The monomer–dimer gas on a two-dimensional net with coordination 5, 6 and 7

The infinite net has sites A, B and C in each cell (r₁,r₂). The bonds are A–A(0,1), A–B, A–B(0,−1), A–B(0,1), A–C, A–C(0,−1), B–C(1,−1), B–C(1,1), C–C(0,1) and their translates, where a bare letter means cell 0. Dimers cover bonds, no two sharing a site, with activity z = 1. Bound the pressure p = lim (ln Z)/N per site.

Bounds are rounded outwards (lower ones down, upper ones up). Gaps and percentages come from the printed numbers.

By Heilmann–Lieb the matching polynomial's roots are real, with squares x ≤ 4(7 − 1) = 24. So p is the mean of g(x) = ½ ln(1 + x), whose derivatives alternate in sign. By Godsil, ⟨xᵏ⟩ counts closed walks of length 2k on the tree of self-avoiding paths.

From A, the paths of 1, 2, … steps number 7, 34, 156, 734, 3394, and the closed walks of 2, 4, … steps 7, 7² + 2×6 + 3×4 + 2×5 = 83, 7³ + 2×7×34 + 2×6² + 3×4² + 2×5² + 156 = 1145, then 17003 and 263887.
From B, the paths of 1, 2, … steps number 5, 28, 138, 628, 2912, and the closed walks of 2, 4, … steps 5, 5² + 3×6 + 2×5 = 53, 5³ + 2×5×28 + 3×6² + 2×5² + 138 = 701, then 10241 and 158035.
From C, the paths of 1, 2, … steps number 6, 30, 148, 696, 3166, and the closed walks of 2, 4, … steps 6, 6² + 2×6 + 2×4 + 2×5 = 66, 6³ + 2×6×30 + 2×6² + 2×4² + 2×5² + 148 = 878, then 12814 and 197336.
With four rings of 3 bonds per cell, the mean first departs from that on the tree of all non-reversing paths at k = 3: 916 − 6×4/3 = 908.

For k = 0, 1, …, the moments mₖ = ⟨xᵏ⟩ begin 1, 6, 202/3, 908, 40058/3, 619258/3, 9888640/3, 161540068/3. The means of (24 − x)xᵏ begin 18, 230/3, 708, 25318/3, 342134/3, 4973552/3.

A Gauss, Radau or Lobatto rule replaces the spectrum by a few weighted nodes with the same moments up to order K, fixing none, one or both ends of x's range as nodes. The others are the roots of a polynomial that is orthogonal under the weight which vanishes at those ends. The rule integrates a Hermite interpolant of g, whose remainder has one sign, so rules with a node at 0 give lower bounds and the others upper bounds.
K = 1: Lobatto gives (3/4) g(0) + (1/4) g(24), so p ≥ 0.402.
   Gauss gives g(6), so p ≤ 0.973.
K = 2: Radau gives (47/101) g(0) + (54/101) g(101/9), so p ≥ 0.669.
   Radau gives (486/533) g(115/27) + (47/533) g(24) ≈ 0.757 + 0.142, so p ≤ 0.899.
K = 3: Lobatto gives 0.40409 g(0) + 0.56226 g(1062/115) + 0.033651 g(24) ≈ 0 + 0.654 + 0.054, so p ≥ 0.708.
   Gauss, from the roots of 141x² − 2268x + 4114, gives 0.6714 g(2.084) + 0.32861 g(14.001) ≈ 0.3781 + 0.4450, so p ≤ 0.824.
K = 4: Radau, from the roots of 2057x² − 42699x + 167885, gives 0.29899 g(0) + 0.47535 g(5.270) + 0.22566 g(15.49) ≈ 0 + 0.436 + 0.316, so p ≥ 0.752.
   Radau, from the roots of 15449x² − 219663x + 327941, gives 0.6159 g(1.695) + 0.37141 g(12.524) + 0.01269 g(24) ≈ 0.3053 + 0.4837 + 0.0204, so p ≤ 0.810.
K = 5: Lobatto, from the roots of 327941x² − 6228847x + 21422873, gives 0.2728 g(0) + 0.4590 g(4.510) + 0.26350 g(14.483) + 0.004726 g(24) ≈ 0 + 0.3917 + 0.3610 + 0.0076, so p ≥ 0.760.
   Gauss, from the roots of 150587x³ − 3835185x² + 23699783x − 20695904, gives 0.4900 g(1.042) + 0.3441 g(8.063) + 0.1659 g(16.36) ≈ 0.175 + 0.379 + 0.237, so p ≤ 0.791.

Gaps are relative to the last row's midpoint, p ≈ 0.778, and K = 9 is skipped.
K | p ≥ | p ≤ | gap/p
6 | 0.770 | 0.788 | 2.3%
7 | 0.7728 | 0.7821 | 1.2%
8 | 0.7758 | 0.7811 | 0.68%
10 | 0.7773 | 0.7791 | 0.23%
11 | 0.77756 | 0.77855 | 0.13%
These rules and 11 exact moments took 3 s. The Mayer series begins 3 − 101/6 + 454/3 − 20029/12 ≈ −1532, with growing terms. At K = 8, knowing only x ≤ 48 gives p ≤ 0.7816, and having no ceiling p ≤ 0.7821, which multiply the gap by 1.1 and 1.2.

The covered share of the sites is ρ = ⟨zx/(1 + zx)⟩. Its derivatives in x alternate too, and the rules without the top node are Padé approximants. These are the first few.
ρ ≤ 6z/(1 + 6z) ≤ 0.8572
ρ ≥ 54z/(9 + 101z) ≥ 0.4909
ρ ≤ (846z + 4114z²)/(141 + 2268z + 4114z²) ≤ 0.7604
ρ ≥ (37026z + 353068z²)/(6171 + 128097z + 503655z²) ≥ 0.6115
ρ ≤ (2710566z + 38614756z² + 62087712z³)/(451761 + 11505555z + 71099349z² + 62087712z³) ≤ 0.7125
K = 11 gives 0.6734 ≤ ρ ≤ 0.6789. The Bethe approximation, which ignores rings, gives p ≈ 0.77952, and that lies 0.12% of p above the upper bound.